Moment hierarchy for the mixed-spin (5/2, 1/2) Heisenberg model on the two-sublattice hyperhoneycomb lattice, J = (0.2, 1)

Spins 5/2 (A sites) and 1/2 (B sites) sit on the infinite hyperhoneycomb lattice (the three-coordinated net (10,3)-b). Its 3D cell has four sites (A1, A2, B1, B2), and B1(0,1,0) is B1 shifted by (0,1,0) cells. Each cell's six bonds form two symmetry classes:
class 1, J₁ = 0.2: A1–B2, A2–B1 (making dimers)
class 2, J₂ = 1: A1–B1, A1–B1(0,1,0), A2–B2(0,0,−1), A2–B2(1,0,−1) (making chains)
H = Σ J Sᵢ·Sⱼ counts each bond once, with ħ = 1. Bound the ground-state energy per site, e.

Bounds and proved ranges are rounded outwards (lower ends down, upper ends up). Gaps and percentages come from the printed numbers.

Let c₁, c₂ be the means of ⟨S·S⟩ over each class. Then e = 0.1 c₁ + c₂. Squares give a first bound. Their four-spin terms cancel by S×S = iS, and an unbonded pair is given its extreme S·S.
Let S be B1's spin, and L₁ the spin of A2 and L₂ the sum over A1, A1(0,−1,0). For U = −6.41 S − 0.09 L₁ − 0.5 L₂ + iS×(0.19 L₁ + L₂) and V = 3.2 + S·(0.19 L₁ + L₂),
  0 ≤ U†·U + V² = 41.056075 + 4.7353 S·L₁ + 23.63 S·L₂ + 0.035175 L₁² + 0.375 L₁·L₂ + L₂².
On average S·L₁ = c₁, S·L₂ = 2c₂, L₁² = 8.75, L₁·L₂ ≤ 12.5 and L₂² ≤ 30, so 4.7353 c₁ + 47.26 c₂ ≥ −12168217/160000.
Multiplying by 0.02116 gives e ≥ −1.60925 + R, with the remainder R = −0.0002 c₁ − 0.00003 c₂ (rounded away from zero). Since c₁ ≤ 5/4 and c₂ ≤ 5/4, R ≥ −0.00029. So e ≥ −1.6096.

Any state bounds e from above. These repeat a unit along the given cell vectors, perhaps with commuting or disjoint gates on top, so that interval arithmetic can evaluate them on the infinite lattice.
optimized unit | repeated by | e ≤
four unentangled spins | (1,0,0) (0,1,0) (0,0,1) | −1.375 + 10⁻⁶
four spins with 6 commuting gates exp(−iθSᶻSᶻ), one a bond, in local axes | (1,0,0) (0,1,0) (0,0,1) | −1.5837
two 8-site clusters | (2,2,0) (1,−1,0) (0,1,−1) | −1.5638
two 8-site clusters joined by two 3-site gates | (2,1,−1) (1,−1,0) (0,1,1) | −1.5905

The matrix ⟨P†Q⟩ over any list of operators is positive semidefinite in every state. A ground state averaged over symmetries keeps its energy, so entries can be equated under translations and 8 point operations, and many vanish or coincide by spin symmetries and time reversal. Optimizing over the remaining entries, or moments, is a semidefinite program, whose dual certificate is verified in interval arithmetic. Lists are centred on A1 and B1, with 1 included, and reach is the sum of an operator's sites' distances from the centre, in bonds. For example, with A1, B2, B1 as sites 0 to 2, the matrix's real part, summed over components, includes
P \ Q | S₀ | S₁ | S₂ | iS₀×S₁ | iS₀×S₂
S₀ | 35/4 | c₁ | c₂ | −c₁ | −c₂
S₁ | c₁ | 3/4 | ⟨S₁·S₂⟩ | c₁ | 0
S₂ | c₂ | ⟨S₁·S₂⟩ | 3/4 | 0 | c₂
iS₀×S₁ | −c₁ | c₁ | 0 | 35/8 − (1/2)c₁ | (35/4)⟨S₁·S₂⟩ − Re⟨(S₀·S₁)(S₀·S₂)⟩
iS₀×S₂ | −c₂ | 0 | c₂ | (35/4)⟨S₁·S₂⟩ − Re⟨(S₀·S₁)(S₀·S₂)⟩ | 35/8 − (1/2)c₂

rung | operators added (how many at each centre) | moments | e ≥ | relative gap to −1.5905 | uncertified c₁, c₂ | seconds
1 | Sᵢ to reach 1 (4+4) | 6 | −2.8180 | 77% | −2.56, −2.56 | <0.1
2 | Sᵢ to reach 5 (84+84) | 204 | −2.8180 | 77% | −2.56, −2.56 | 0.2
3 | Sᵢ·Sⱼ on bonds to reach 7 (45+45) | 347 | −1.7475 | 9.9% | −1.41, −1.61 | 0.4
4 | Sᵢ×Sⱼ on bonds to reach 5 (21+21) | 459 | −1.6554 | 4.1% | −1.25, −1.53 | 0.6
5 | rank-2 SᵢSⱼ on bonds to reach 5 (21+21) | 459 | −1.6554 | 4.1% | −1.25, −1.53 | 0.5
6 | products of spins two steps apart to reach 2 (27+27) | 738 | −1.5983 | 0.49% | −1.11, −1.49 | 0.9
7 | three-spin products to reach 3 (36+36) | 1328 | −1.5964 | 0.37% | −1.11, −1.49 | 2
8 | Sᵢ×Sⱼ on bonds to reach 11 (159+159); rank-2 SᵢSⱼ on bonds to reach 7 (45+45); products of spins two steps apart to reach 6 (162+162); three-spin products to reach 8 (120+120) | 6943 | −1.5959 | 0.34% | −1.11, −1.48 | 130
Rank 2 is the symmetric traceless part of the tensor product, and pairs two steps apart get all three products. Three-spin products live on connected triples, as Sᵢ(Sⱼ·Sₖ) and Sᵢ·(Sⱼ×Sₖ). The levels of a two-arm star require 2c₂ ≥ −3, but rungs 1, 2, 3, 4 and 5 have −5.12, −5.12, −3.22, −3.06 and −3.06. Rung 6 has −2.98.

Starting from rung 7's −1.5964, each group of operators is either dropped or extended by one shell, and the extensions' gains were used to choose rung 8:
operators | e ≥ if dropped | next reach (how many) | moments | e ≥ if extended
Sᵢ | −1.6001 | 6 (140+140) | 1833 | −1.5964
Sᵢ·Sⱼ on bonds | −1.5965 | 9 (93+93) | 1581 | −1.5964
Sᵢ×Sⱼ on bonds | −1.6040 | 7 (45+45) | 1630 | −1.5963
rank-2 SᵢSⱼ on bonds | −1.5964 | 7 (45+45) | 1630 | −1.5964
products of spins two steps apart | −1.5976 | 4 (72+72) | 1781 | −1.5961
three-spin products | −1.5983 | 5 (48+48) | 1595 | −1.5964
Dropping Sᵢ×Sⱼ on bonds costs most, 0.0076 or 129% of that rung's gap. Of the extensions that were run, that of products of spins two steps apart gains most, 0.0003 or 5.1% of that rung's gap. Adding Sᵢ·Sⱼ on bonds gained 1.0705 at first, but only 0.0001 of that is lost by dropping them now.

Rung 8 raises the −1.6096 worked out above to −1.5959, with a separate certificate that isn't printed. So −1.5959 ≤ e ≤ −1.5905, which is 0.2155 to 0.2209 below the unentangled state's −1.375. Quantum Monte Carlo on 1024 sites at temperature 1/20 gives an uncertified −1.5939 ± 0.0004. Minimizing and maximizing a mean under rung 7 and e ≤ −1.5905 bounds it too.
symmetry-averaged mean | rung 8, uncertified | best trial state | proved range
c₁ | −1.112 | −1.037 | −1.222 to −0.995
c₂ | −1.485 | −1.487 | −1.491 to −1.468
S·S on A1–A2 (2 steps) | 5.945 | not run | 5.567 to 6.061
S·S on A1–A1(0,1,0) (2 steps) | 6.095 | not run | 5.959 to 6.170
S·S on A1–B2(1,0,0) (3 steps) | −1.041 | not run | −1.163 to −0.900
S·S on A1–B2(0,1,0) (3 steps) | −1.043 | not run | −1.155 to −0.901
S·S on A1–A1(1,0,0) (4 steps) | 5.929 | not run | not run

At other values of J₁, rung 7 and a state with commuting gates, its repeating unit and angles chosen afresh for each row, give these bounds, beside the rung's uncertified means:
J₁ | e ≥ | e ≤ | relative gap | c₁ | c₂ | S·S on A1–A2
−0.4 | −1.7102 | −1.6883 | 1.3% | 1.13 | −1.48 | −6.38
−0.2 | −1.5988 | −1.5804 | 1.2% | 1.10 | −1.49 | −6.32
0 | −1.4910 | −1.4755 | 1.1% | −0.004 | −1.49 | 0.02
0.4 | −1.7128 | −1.7009 | 0.70% | −1.21 | −1.47 | 6.02
0.6 | −1.8379 | −1.8260 | 0.65% | −1.29 | −1.45 | 6.06
1 | −2.1081 | −2.0948 | 0.63% | −1.41 | −1.41 | 6.09